Electron capture from hydrogen (n = 4) into N⁶⁺ (n = 19)

An electron in ℝ³ has H = −½Δ − 7/r_A − 1/r_B in atomic units, with A and B fixed R apart. In ξ = (r_A+r_B)/R and η = (r_B−r_A)/R, the level 20xπ of NH⁷⁺ has axial angular momentum m = 1, one node in ξ and 17 nodes in η, and 21yπ has one more in η (the names are those of the united atom). How close do their energies E come for 130 ≤ R ≤ 160?

Bounds are rounded outwards (lower ones down, upper ones up). Percentages and the tables' bounds on the gap come from the printed numbers.

A's n = 19 parabolic state with n₁ = 1, n₂ = 16 has E ≈ −0.06787 − 1/R − 855/(14R²) − 3647/R³, and B's n = 4 state with n₂ = 1 has E ≈ −1/32 − 7/R + 840/R³. To order 1/R these uncertified curves meet at 6/(423/11552) = 164, and with all their terms at 147. Their combinations have 16 + 1 = 17 or 18 nodes in η.

With E = −2p²/R², 2r_Ar_B(H−E) is the sum of X = −∂(ξ²−1)∂ + 1/(ξ²−1) + p²(ξ²−1) − 8Rξ on ξ > 1 and Y = −∂(1−η²)∂ + 1/(1−η²) + p²(1−η²) − 6Rη on |η| < 1. Both levels use X's second eigenvalue α, with Y's 18th or 19th β. Those never coincide, so 20xπ and 21yπ can't cross. As α + β grows with p and vanishes at a level, the level is above a trial energy exactly when α + β > 0 there. On Laguerre and Legendre series, X and Y are diagonal plus a sum of squares. Dropping the squares beyond a cut gives exact floors under α and β, and zeroing the coefficients beyond it gives ceilings.
At R = 144.4 and p = 28.88, 20xπ has α ≤ −1009.2 and β ≤ 1009.0, so α + β ≤ −0.2, and 21yπ has α ≥ −1009.3 and β ≥ 1009.6, so α + β ≥ 0.3. In Y, 834.1(1−η²) − 866.4η crests at η = −0.52 with the value 1059.1, 50.1 above 20xπ's β ≈ 1009.0, so the electron has to tunnel from B to A.

At 144.4, cuts at N Laguerre and L Legendre terms give:
N | L | 20xπ | 21yπ | apart by at least | time
3 | 35 | [−0.138, −0.078] | [−0.131, −0.073] | overlap | 20 ms
4 | 38 | [−0.105, −0.079] | [−0.105, −0.076] | overlap | 20 ms
5 | 41 | [−0.0880, −0.0799] | [−0.0811, −0.0787] | overlap | 30 ms
5 | 45 | [−0.08046, −0.08001] | [−0.08029, −0.07987] | overlap | 30 ms
6 | 49 | [−0.080050, −0.080043] | [−0.079947, −0.079940] | 0.000096 | 30 ms
7 | 53 | [−0.080045, −0.080044] | [−0.079942, −0.079941] | 0.000102 | 40 ms

From 130 to 160 the two trade places. The last column has each one's probability (uncertified) of being on B's side of the crest in Y's potential.
R | 20xπ | 21yπ | gap ≤ | on B
130 | [−0.0856, −0.0855] | [−0.0829, −0.0828] | 0.0028 | 0.97, 0.06
143.5 | [−0.08033, −0.08032] | [−0.08012, −0.08011] | 0.00022 | 0.90, 0.09
144 | [−0.08016, −0.08015] | [−0.08003, −0.08002] | 0.00014 | 0.77, 0.23
144.4 | [−0.0800443, −0.0800442] | [−0.0799414, −0.0799413] | 0.000103 | 0.48, 0.52
144.8 | [−0.07996, −0.07995] | [−0.07983, −0.07982] | 0.00014 | 0.18, 0.82
145.5 | [−0.07984, −0.07983] | [−0.07961, −0.07960] | 0.00024 | 0.04, 0.96
160 | [−0.0781, −0.0780] | [−0.0752, −0.0751] | 0.0030 | <0.01, >0.99

A table says nothing between its rows, but the product RE falls as R grows, by the virial theorem. So on a stretch [x, y] the gap is at least (y × 21yπ's floor at y − x × 20xπ's ceiling at x)/y. For instance,
on [154.2, 160], (154.2×0.0786 − 160×0.0752)/160 ≥ 0.000550;
on [150.6, 154.2], (150.6×0.0791 − 154.2×0.0769)/154.2 ≥ 0.000353;
on [148.4, 150.6], (148.4×0.0794 − 150.6×0.078)/150.6 ≥ 0.000240;
on [144.41, 144.52], (144.41×0.080041 − 144.52×0.079911)/144.52 ≥ 6.90×10⁻⁵;
on [144.3, 144.41], (144.3×0.08007 − 144.41×0.079939)/144.41 ≥ 7.00×10⁻⁵;
on [144.18, 144.3], (144.18×0.080104 − 144.3×0.079966)/144.3 ≥ 7.13×10⁻⁵;
on [133.5, 137.9], (133.5×0.0841 − 137.9×0.0812)/137.9 ≥ 0.000216;
on [130, 133.5], (130×0.0855 − 133.5×0.0821)/133.5 ≥ 0.00115.
23 stretches prove a gap of at least 6.00×10⁻⁵, 43 stretches (2.3 s) prove 9.50×10⁻⁵, and 79 stretches (4.3 s) prove 0.000101. So the least gap is in [0.000101, 0.000103], which fixes it to 2.0%; its top end is 0.33% of hydrogen's n = 4 binding energy.

The slopes of the two series differ by 6/R² − 122/R³ − 13461/R⁴ = 0.000217 at R = 144. With that, Landau–Zener theory (no bound) gives even odds of capture in one passage at the radial speed π(0.000103)²/(2 ln 2 × 0.000217) = 0.00011.